Temple and Lehmann bounds for a Coulomb-plus-logarithmic potential for bottom–charm mesons in the s wave

In the continuum in three dimensions, H = −0.4∇² + V(r), in GeV and GeV⁻¹, for a reduced mass of 1.25, with V(r) = −0.3/r + 0.6 ln r. Bound the lowest level E with ℓ = 0, using N-term polynomials in r times r e^(−r) or in r² times r e^(−0.35r²) as reduced radial functions. Errors are relative to the kinetic energy.

Bounds are rounded outwards (lower ones down, upper ones up), and Temple's parameter ρ is rounded down. Errors and the gap come from the printed numbers.

Temple's bound, E ≥ ⟨H⟩ − σ²/(ρ − ⟨H⟩) with σ² = ⟨H²⟩ − ⟨H⟩², follows from (H − E)(H − ρ) ≥ 0. It needs a ρ above ⟨H⟩ and no higher than the rest of this sector's spectrum. Interval arithmetic shows V ≥ 1.0374 − 1.544/r. That Coulomb potential, a constant plus 0.4[−b/r] with b = 3.86, adds 0.4[−b²/(2n + 2)²] to that constant for n nodes. It therefore has its second level at 1.0374 + 0.4[−(3.86/4)²] ≈ 0.6649, so take ρ = 0.66. For reference, node counting gives 0.220499751 < E < 0.220499752, with a kinetic energy near 0.459. The tables give the N-term Ritz upper bound, that state's variance and Temple bound, and Lehmann's lower bound. Brackets give errors from the middle of the node count's interval.

For u = r e^(−r), Hu/u = 0.5/r − 0.4 + 0.6 ln r. ⟨1/r⟩ = 1 and ⟨ln r⟩ ≈ 0.229637, so ⟨H⟩ ≈ 0.237782. The square is 0.25/r² − 0.4/r + 0.16 + 0.36 ln²(r) + 0.6 ln(r)/r − 0.48 ln r, so ⟨H²⟩ ≈ 0.500000 − 0.400000 + 0.160000 + 0.161160 − 0.162218 − 0.110226 ≈ 0.14872 and σ² ≈ 0.09218. Temple subtracts 0.09218/0.4222 ≈ 0.2183.
With u normalized and ru added, the matrices of 1, H and H² are S ≈ [[1, 1.5], [1.5, 3]], H ≈ [[0.237782, 0.406673], [0.406673, 1.41335]] and G ≈ [[0.148717, −0.0131467], [−0.0131467, 1.32905]]. From the unrounded entries, Ritz's equation is λ² − 1.20890λ + 0.227581 ≈ 0. Lehmann's bound, the best Temple bound in the span, is the root below ρ of det(G − ρH − λ(H − ρS)), here λ² − 4.86159λ + 0.816956 ≈ 0.
N | Ritz | its σ² | its Temple bound | Lehmann
1 | 0.238 (3.8%) | 0.0922 | 0.019 (44%) | 0.019 (44%)
2 | 0.234 (2.9%) | 0.1496 | −0.118 (74%) | 0.174 (10%)
3 | 0.2249 (0.96%) | 0.0467 | 0.117 (23%) | 0.203 (3.8%)
4 | 0.22103 (0.12%) | 0.00681 | 0.205 (3.4%) | 0.2173 (0.70%)
6 | 0.22050059 (0.00018%) | 0.000226 | 0.21998 (0.11%) | 0.22025 (0.054%)
8 | 0.22050051 (0.00017%) | 0.000216 | 0.22000 (0.11%) | 0.22032 (0.039%)
At N = 8 (0.2 s), the Ritz state's innermost 1% of probability carries 98% of σ², and its outermost 1% carries under 1%. The node count's ρ = 0.849 would take Lehmann's bound to 0.22039 (0.024%).

For u = r e^(−0.35r²), Hu/u = −0.3/r + 0.84 − 0.196r² + 0.6 ln r. ⟨1/r⟩ = √70/(5√π) ≈ 0.9440697, ⟨r²⟩ = 15/7 ≈ 2.142857 and ⟨ln r⟩ ≈ 0.1965825, so ⟨H⟩ ≈ 0.254729. The square is 0.09/r² − 0.504/r + 0.7056 + 0.1176r − 0.32928r² + 0.038416r⁴ + 0.36 ln²(r) − 0.36 ln(r)/r + 1.008 ln r − 0.2352r² ln r, so ⟨H²⟩ ≈ 0.12600 − 0.47581 + 0.70560 + 0.15860 − 0.70560 + 0.29400 + 0.09804 + 0.03748 + 0.19816 − 0.26708 ≈ 0.16939 and σ² ≈ 0.10450. Temple subtracts 0.10450/0.40527 ≈ 0.2579.
Adding r²u gives S ≈ [[1, 2.14286], [2.14286, 7.65306]], H ≈ [[0.254729, 0.576719], [0.576719, 4.55279]] and G ≈ [[0.169391, 0.312742], [0.312742, 4.61665]]. From the unrounded entries, Ritz's equation is λ² − 1.31666λ + 0.270193 ≈ 0. Lehmann's is λ² − 1.53639λ + 0.00512696 ≈ 0.
N | Ritz | its σ² | its Temple bound | Lehmann
1 | 0.255 (7.5%) | 0.1045 | −0.004 (49%) | −0.004 (49%)
2 | 0.2544 (7.4%) | 0.1065 | −0.009 (50%) | 0.003 (47%)
3 | 0.232 (2.5%) | 0.0775 | 0.050 (37%) | 0.088 (29%)
4 | 0.2300 (2.1%) | 0.0742 | 0.057 (36%) | 0.088 (29%)
6 | 0.2251 (1.0%) | 0.0601 | 0.086 (29%) | 0.115 (23%)
8 | 0.2233 (0.61%) | 0.0514 | 0.105 (25%) | 0.128 (20%)
At N = 8 (1.3 s), the Ritz state's innermost 1% of probability carries 74% of σ², and its outermost 1% carries 2%.

With ρ = 0.66, the tables give at best 0.22032 ≤ E ≤ 0.22050051, a gap of 0.039%.